Bounds on the barrier to linearity of PH₂⁻

PH₂⁻ lies in the yz plane, with z pointing from P along the bisector of its two equal bonds. The geometries, and the symmetries whose lowest states are wanted, are (each labelled in its own group):
∠HPH | P–H | state | configuration
91° | 1.45 Å | ¹A₁ in C₂v | 4a₁² 2b₂² 5a₁² 2b₁²
160° | 1.42 Å | ¹A₁ in C₂v | 4a₁² 2b₂² 5a₁² 2b₁²
180° | 1.37 Å | ¹Ag in D₂h | 3ag² 2b₂u² 2b₁u² 2b₃u²

At each geometry Ĥ is the Coulomb Hamiltonian of 8 electrons (10 more are frozen) in 6 orbitals: the highest occupied orbitals of restricted Hartree–Fock in aug-cc-pVDZ, and the virtual combinations that complete the STO-3G space by largest overlap. Its rounded integrals define a finite-basis problem, not the continuum one. Bound the energy differences, in mEh, from k Lanczos steps on each Hartree–Fock (HF) determinant. Bounds are rounded outwards. Widths are taken from the printed bounds; other table entries, intermediate steps and diagnostics use unrounded values.

As exceptions, Ritz differences, bounds on differences and percentages based on them come from bounds that are already rounded. The percentage after “at least” is rounded down.

Count each spectrum from its own HF energy (−341.877 Eh at 91°), so that the first Lanczos element is a₁ = 0. Later diagonal elements are a_k, and off-diagonal ones b_k. β is the second level rounded down, proved by an untimed Cholesky factorization of the whole matrix with its lowest state lifted. Percentages are the largest uncertified weights of excitations.
∠HPH | HF energy | states | second level | β | largest part of b₁² | b₁ | a₂ | b₂
91° | 0 | 37 | 58% 5a₁ → 6a₁ | 524 | 20% 2b₂ 5a₁ → 3b₂ 6a₁ | 195.94 | 1339.66 | 359.06
160° | 96.81004 | 37 | 96% 5a₁ → 6a₁ | 194 | 24% 4a₁ 2b₂ → 6a₁ 3b₂ | 203.04 | 1284.71 | 452.35
180° | 122.81857 | 25 | 49% 2b₃u² → 4ag² | 432 | 33% 3ag 2b₂u → 4ag 3b₂u | 197.87 | 1381.92 | 475.67

The lowest Ritz value U is an upper bound, and Temple's U − σ²/(β − U) a lower one. Lehmann's, the best from the same moments, is the lowest level after adding the diagonal element that makes β an eigenvalue. Take k = 2. At 91°, U = 1339.66/2 − √(1339.66²/4 + 195.94²) ≈ −28.07, with the residual σ = 359.06×28.07/√(195.94² + 28.07²) = 50.92, so Temple gives −28.07 − 50.92²/552.07 ≈ −32.8. Lehmann's extra element is 524 + 359.06²/(1339.66 − 524 + 195.94²/524) = 669.0, which gives −32.4. At 180°, U = 1381.92/2 − √(1381.92²/4 + 197.87²) ≈ −27.77, with the residual σ = 475.67×27.77/√(197.87² + 27.77²) = 66.11, so Temple gives −27.77 − 66.11²/459.77 ≈ −37.3. Lehmann's extra element is 432 + 475.67²/(1381.92 − 432 + 197.87²/432) = 649.4, which gives −36.0.

To enclose the difference between 180° and 91° (uncertified, 121.3), start from that of the HF energies, add a bound on the first one's correlation energy, and subtract the opposite bound on the second's. The correlation energies shown use Lehmann's bound:
k | ms | correlation, 91° | correlation, 180° | Ritz difference (no bound) | Temple | Lehmann | width/difference
1 | 0.2 | [−73.3, 0] | [−90.7, 0] | 122.8 | [32.1, 196.2] | [32.1, 196.2] | 1.4
2 | 0.3 | [−32.4, −28.0] | [−36.0, −27.7] | 123.1 | [113.5, 128.0] | [114.8, 127.6] | 0.11
3 | 0.3 | [−29.91, −29.44] | [−32.1, −30.4] | 121.86 | [119.55, 122.41] | [120.15, 122.33] | 0.018
4 | 0.4 | [−29.654, −29.606] | [−31.31, −31.02] | 121.40 | [120.994, 121.462] | [121.114, 121.453] | 0.0028
6 | 0.5 | [−29.635, −29.633] | [−31.197, −31.187] | 121.26 | [121.249, 121.269] | [121.254, 121.267] | 0.00011

Against the uncertified −29.6345 and −31.194, the printed upper bounds at k = 4 are off by 0.0285 and 0.174, which cancel to 0.1455 in their difference. In the enclosure they add, along with Lehmann's 0.0195 and 0.116, to 0.338 before its own rounding. The first row to prove that 180° lies above 91° is k = 1. Correlation within this space lowers the difference by at least 1.2%.

∠HPH | largest weights (uncertified) | correlation, k = 6 | above 91° | kJ/mol | CCSD(T), kJ/mol
91° | 98% RHF | [−29.635, −29.633] | 0 | 0 | 0
160° | 97% RHF | [−35.014, −34.979] | [91.429, 91.467] | [240.04, 240.15] | 223.9
180° | 97% RHF and 1.3% 2b₂u² → 4ag² | [−31.197, −31.187] | [121.254, 121.267] | [318.35, 318.39] | 275.6

No other symmetry of the same spin in this space falls below these bounds. So in this model any path from 91° through the 180° geometry climbs at least 318.35 kJ/mol; other paths are not bounded. The last column, uncertified, correlates the valence electrons in all of aug-cc-pVDZ. It puts 180° 13% below the middle of its interval, an effect of the small space that the bounds do not cover.